Building the Kantorovich potential of four electrons on 8 sites of a face-centred cubic lattice

A finite lattice model has four electrons, at most one per site. With coordinates in units of 1/√2, the sites are A (0,1,0), B (1,2,0), C (0,0,1), D (0,2,1), E (0,1,2), F (1,1,3), G (3,1,3), H (2,2,3). The softened Coulomb pair energy 120/(r + 2) is rounded to w = 40, 35, 32, 30, 28, 27, 26, 24 at squared distances r² = 1, 2, 3, 4, 5, 6, 7, 9. The mean occupations are ρ = A 0.3, B 0.3, C 0.3, D 0.3, E 0.4, F 0.6, G 0.9, H 0.9. A plan is a mixture of configurations (lists of occupied sites) with these means, and V is the least mean repulsion of any plan. No quantum state with these occupations has less.

The pair energies are
   B  C  D  E  F  G  H
A 40 40 40 35 28 24 26
B    32 40 32 28 26 28
C       35 40 32 26 27
D          40 32 26 30
E             40 28 32
F                35 40
G                   40

Given any potential u on the sites, call a configuration's repulsion minus its sum of u its net energy. If c is the lowest of the 70 net energies, averaging gives V ≥ c + Σ u_i ρ_i. Start from the Fermi–Amaldi potential, 3/4 of Σ_{j≠i} w_ij ρ_j, rounded: u = A 84, B 84, C 86, D 90, E 92, F 90, G 74, H 80. The lowest is BCFG, with c = 179 − 84 − 86 − 90 − 74 = −155, so V ≥ −155 + 332.6 = 177.6.

If every lowest configuration has at most k electrons in a set S, but ρ(S) > k, raising u on S by δ gains δ(ρ(S) − k), until a fuller configuration ties. Each step scans many sets for an S with a large gain. It lists the configurations that are lowest, then one that ties with them soonest and its present net energy. A site written twice counts double, and is raised by 2δ.
1. S = FGH has ρ = 2.4 but gets 2 from BCFG. AFGH has 3 there, at 193 − 84 − 90 − 74 − 80 = −135, so δ = 20. Now u = (84, 84, 86, 90, 92, 110, 94, 100), c = −195, V ≥ 185.6.
2. S = ABCDEGH has ρ = 3.4 but gets 3 from AFGH, BCFG. CDGH has 4 there, at 184 − 86 − 90 − 94 − 100 = −186, so δ = 9. Now u = (93, 93, 95, 99, 101, 110, 103, 109), c = −222, V ≥ 189.2.
3. S = BDEFH has ρ = 2.5 but gets 2 from AFGH, BCFG, CDGH. BCFH has 3 there, at 187 − 93 − 95 − 110 − 109 = −220, so δ = 2. Now u = (93, 95, 95, 101, 103, 112, 103, 111), c = −226, V ≥ 190.2.
4. S = CEFGH has ρ = 3.1 but gets 3 from AFGH, BCFG, BCFH, BEGH, CDGH. CFGH has 4 there, at 200 − 95 − 112 − 103 − 111 = −221, so δ = 5. Now u = (93, 95, 100, 101, 108, 117, 108, 116), c = −241, V ≥ 190.7.
5. S = DEFH has ρ = 2.2 but gets at most 2 from AFGH, BCFG, BCFH, BEGH, CDGH, CFGH. DFGH has 3 there, at 203 − 101 − 117 − 108 − 116 = −239, so δ = 2. Now u = (93, 95, 100, 103, 110, 119, 108, 118), c = −245, V ≥ 191.1.
6. S = ABCDEFG has ρ = 3.1 but gets 3 from AFGH, BCFH, BEGH, CDGH, CFGH, DFGH. CDFG has 4 there, at 186 − 100 − 103 − 119 − 108 = −244, so δ = 1. Now u = (94, 96, 101, 104, 111, 120, 109, 118), c = −248, V ≥ 191.2.
7. S = ACDEEFH has ρ = 3.2 but gets 3 from AFGH, BCFH, BEGH, CDFG, CDGH, CFGH, DFGH. AEGH has 4 there, at 185 − 94 − 111 − 109 − 118 = −247, so δ = 1. Now u = (95, 96, 102, 105, 113, 121, 109, 119), c = −251, V ≥ 191.4.

The lowest configurations can now be mixed into ρ, and such a plan attains the bound:
probability | configuration | repulsion | sum of u
0.2 | AEGH | 35 + 24 + 26 + 28 + 32 + 40 = 185 | 436
0.2 | BEGH | 32 + 26 + 28 + 28 + 32 + 40 = 186 | 437
0.2 | DFGH | 32 + 26 + 30 + 35 + 40 + 40 = 203 | 454
0.1 | AFGH | 28 + 24 + 26 + 35 + 40 + 40 = 193 | 444
0.1 | BCFH | 32 + 28 + 28 + 32 + 27 + 40 = 187 | 438
0.1 | CDFG | 35 + 32 + 26 + 32 + 26 + 35 = 186 | 437
0.1 | CFGH | 32 + 26 + 27 + 35 + 40 + 40 = 200 | 451
Hence V = 0.2·185 + 0.2·186 + 0.2·203 + 0.1·193 + 0.1·187 + 0.1·186 + 0.1·200 = 191.4, which is 29.88 below the mean field, Σ_{i<j} w_ij ρ_i ρ_j = 221.28. Relative to that 29.88, the gap was 46% initially, 7.4% after step 2, 2.3% after step 4 and 0.67% after step 6.

An error in the potential leaves the bound valid, at this price:
change | a lowest configuration | change in c | change in Σ u_i ρ_i | loss
u_G + 5 | AEGH | −5 | 4.5 | 0.5
u_G − 5 | BCFH | 0 | −4.5 | 4.5
u_F + 5 | AFGH | −5 | 3 | 2
u_F − 5 | AEGH | 0 | −3 | 3
u_A + 5 | AEGH | −5 | 1.5 | 3.5
u_A − 5 | BCFH | 0 | −1.5 | 1.5
u_C + 5 | BCFH | −5 | 1.5 | 3.5
u_C − 5 | AEGH | 0 | −1.5 | 1.5